Weighted clusters for the spin-1/2 XXZ model on a five-coordinated tetragonal net, J = (−0.5, −0.6, 1), Δ = −0.5

Spins 1/2 sit on an infinite five-coordinated tetragonal net. Its 3D cell has eight sites (A1 to A8), and A7(−1,−1,1) is A7 shifted by (−1,−1,1) cells. Each cell's 20 bonds form three symmetry classes:
class 1, J₁ = −0.5: A1–A2, A1–A8, A2–A5, A3–A4, A3–A7(−1,−1,1), A4–A6(−1,−1,0), A5–A8(0,0,1), A6–A7 (making chains)
class 2, J₂ = −0.6: A1–A4, A1–A7(−1,0,1), A2–A3, A2–A6(0,−1,0), A3–A8(0,−1,0), A4–A5(−1,0,0), A5–A7(0,0,1), A6–A8 (making squares)
class 3, J₃ = 1: A1–A3(0,0,−1), A2–A4(1,0,−1), A5–A6, A7–A8(1,0,0) (making dimers)
H = Σ J (SˣᵢSˣⱼ + SʸᵢSʸⱼ + Δ SᶻᵢSᶻⱼ) counts each bond once, with Δ = −0.5 and ħ = 1. Bound the ground-state energy per site, e.

Bounds are rounded outwards (lower ones down, upper ones up). Unless stated otherwise, gaps and percentages come from the printed numbers.

Let t₁, t₂, t₃ be the means of ⟨SˣSˣ + SʸSʸ⟩ over each class and z₁, z₂, z₃ those of ⟨SᶻSᶻ⟩ over each class. Then e = −0.5 t₁ − 0.6 t₂ + 0.5 t₃ + 0.25 z₁ + 0.3 z₂ − 0.25 z₃. One bond splits by its total Sᶻ, with levels −0.3125, 0.1875, 0.0625 in class 1; −0.375, 0.225, 0.075 in class 2; −0.375, 0.625, −0.125 in class 3. Term by term, e ≥ −0.3125 − (3/2) × 0.375 = −0.8750.

Any state bounds e from above. These repeat a unit along the given cell vectors, perhaps with commuting or disjoint gates on top, so that interval arithmetic can evaluate them on the infinite lattice.
optimized unit | repeated by | e ≤
24 unentangled spins | (1,1,0) (1,0,−2) (1,−1,−1) | −0.3375 + 10⁻⁶
24 spins with 60 commuting gates exp(−iθSᶻSᶻ), one a bond, in local axes | (1,1,0) (1,0,−2) (1,−1,−1) | −0.3705
one 16-site and one 8-site cluster | (1,1,0) (1,0,−2) (1,−1,−1) | −0.3595
one 16-site and one 8-site cluster joined by four 4-site and two 3-site gates | (1,1,0) (1,0,−2) (1,−1,−1) | −0.3695

For Anderson's cluster bound, spread one cell's total couplings, −4 for t₁, −4.8 for t₂, 4 for t₃, 2 for z₁, 2.4 for z₂ and −2 for z₃, over the matching terms in a cluster, to make an operator W. Averaged over its symmetry copies, ⟨W⟩ = 8e in the ground state, so e ≥ λ/8 for its lowest eigenvalue λ. The weights can be tuned, and other terms added with weights that cancel over equivalent places, since neither changes that average. These are six of 50 clusters tried with tuned weights, each the best trade-off of bound and simplicity in its size range, except V, picked as a weaker contrast:
I, a pentagon with one of its 15 neighbours: A1, A2, A5, A6, A8, A7(−1,0,1)
II, a pentagon with three of its 15 neighbours: A1, A2, A5, A6, A8, A7(−1,0,1), A3(0,1,0), A2(0,1,0)
III, a hexagon with four of its 17 neighbours: A1, A4, A5(−1,0,0), A6(−1,0,0), A7(−1,0,0), A8, A7(−1,0,1), A3(0,1,0), A4(0,1,0), A2(−1,0,0)
IV, A1 with its five neighbours and six further sites: A1, A4, A7(−1,0,1), A2, A8, A3(0,0,−1), A3, A5(−1,0,0), A3(0,1,0), A5, A6, A8(0,0,1)
V, a class-2 square with eight of its twelve neighbours: A1, A4, A5(−1,0,0), A7(−1,0,1), A3, A8, A2(−1,0,0), A6(−1,0,1), A3(0,0,−1), A6(−1,0,0), A8(0,0,1), A2(−1,0,1)
VI, a square with eight of its twelve neighbours and two further sites: A1, A2, A3, A4, A8(0,−1,0), A7(−1,0,1), A5(−1,0,0), A6(0,−1,0), A5, A6(−1,−1,0), A1(0,0,1), A3(0,0,−1), A8(0,0,1), A7(−1,−1,0)

The table has certified lower bounds on e, with the number of free weights in brackets. The gap is from a row's best bound to the best trial state's energy, relative to that energy's magnitude, 0.3705.
cluster | sites | bonds by class | equal weights | tuned weights | added pair terms | added four-site terms | gap | seconds
I | 6 | 3+2+1 | −0.5552 | −0.5036 (6) | −0.4984 (12) | −0.4941 (22) | 33% | 0.1
II | 8 | 4+5+1 | −0.4821 | −0.4552 (14) | −0.4514 (22) | not run | 22% | 0.2
III | 10 | 6+5+2 | −0.4638 | −0.4401 (20) | −0.4310 (44) | not run | 16% | 0.7
IV | 12 | 6+7+3 | −0.4692 | −0.4283 (26) | −0.4129 (78) | not run | 11% | 17
V | 12 | 4+4+4 | −0.4905 | none free | −0.4855 (4) | not run | 31% | 0.9
VI | 14 | 8+8+4 | −0.4402 | −0.4224 (14) | −0.4163 (40) | not run | 12% | 15
On IV, tuned weights close 41% of the gap from −0.4692 and added pair terms 16%. The 10 sites of III beat the 12 of V by 0.0545.

Number the sites of V from 1 to 12. Each row's terms share its weight evenly.
for | terms | weight
t₁ | 1–6, 2–5, 3–7, 4–8 | −4
t₂ | 1–2, 1–4, 2–3, 3–4 | −4.8
t₃ | 1–9, 2–12, 3–10, 4–11 | 4
z₁ | 1–6, 2–5, 3–7, 4–8 | 2
z₂ | 1–2, 1–4, 2–3, 3–4 | 2.4
z₃ | 1–9, 2–12, 3–10, 4–11 | −2
For total Sᶻ = 0, 1, 2, 3, 4, W's lowest levels are −3.9236, −3.8716, −3.7043, −3.3391, −2.7339, and no other sector goes below the least of them. Interval Cholesky factorization proves W ≥ −3.9236, so e ≥ −0.4905.

That optimum still tells apart operators that the lattice makes equivalent. Added terms equalize the sets (a), (b) and (c) in turn, each the best of up to four tried, using three of the four further free weights.
set | added terms | mean just before its turn | weight
(a) | SˣSˣ + SʸSʸ on 5–11, 6–10, 7–9, 8–12 | −0.236 | 1.79
(a) | SˣSˣ + SʸSʸ on 5–12, 6–9, 7–10, 8–11 | −0.287 | −1.79
(b) | Sᶻ₅Sᶻ₁₁, Sᶻ₇Sᶻ₉, Sᶻ₆Sᶻ₁₀, Sᶻ₈Sᶻ₁₂ | −0.038 | −1.57
(b) | Sᶻ₇Sᶻ₁₀, Sᶻ₈Sᶻ₁₁, Sᶻ₆Sᶻ₉, Sᶻ₅Sᶻ₁₂ | −0.028 | 1.57
(c) | SˣSˣ + SʸSʸ on 5–8, 6–7 | 0.219 | −0.36
(c) | SˣSˣ + SʸSʸ on 9–10, 11–12 | 0.285 | 0.36
The six earlier weights are now −4, −4.8, 4, 2, 2.4, −2. With this rounding, W ≥ −3.8891, so e ≥ −0.4862, a gain of 0.0043. With unrounded weights, the three steps bring 36%, 30% and 34% of the gain. The table's −0.4855 comes from a separate certificate, with all four free weights tuned to seven decimals.

The best lower bound is the table's entry for IV with added pair terms, whose certificate isn't printed. So −0.4129 ≤ e ≤ −0.3705, which is 0.0330 to 0.0754 below the unentangled state's −0.3375. Diagonalizing 16 sites with periods (1,0,0) (1,0,−2) (0,1,0) gives an uncertified −0.3535, which the upper bound rules out for the infinite lattice.
uncertified mean | optimum of cluster IV | best trial state | difference × coefficient in e
t₁ | 0.1676 | 0.1234 | 0.0221
t₂ | 0.2908 | 0.2798 | 0.0066
t₃ | −0.2563 | −0.2574 | −0.0006
z₁ | −0.0445 | −0.0225 | 0.0055
z₂ | −0.0755 | −0.0483 | 0.0082
z₃ | −0.0297 | −0.0312 | 0.0004
The last column adds up to 0.0422, which differs from cluster IV's gap of 0.0424 owing to rounding.

Retuning cluster IV, without added terms, at other values of Δ gives these bounds, beside some of its uncertified means:
Δ | e ≥ | z₁ | z₂ | z₃
−1.1 | −0.5267 | −0.18 | −0.19 | 0.17
−0.9 | −0.4776 | −0.13 | −0.15 | 0.10
−0.7 | −0.4458 | −0.08 | −0.11 | 0.02
−0.3 | −0.4183 | −0.04 | −0.08 | −0.07
−0.1 | −0.4136 | −0.03 | −0.07 | −0.09
0.3 | −0.4194 | −0.01 | −0.04 | −0.14
Used as a trial state at another Δ, the original ground state has energy e + (−0.5 z₁ − 0.6 z₂ + 0.5 z₃)(Δ + 0.5), which can't be below that row's bound. Since e ≤ −0.3705, Δ = 0.3 gives −0.5 z₁ − 0.6 z₂ + 0.5 z₃ ≥ (−0.4194 + 0.3705)/0.8 ≥ −0.062 and Δ = −1.1 gives −0.5 z₁ − 0.6 z₂ + 0.5 z₃ ≤ (−0.5267 + 0.3705)/(−0.6) ≤ 0.261.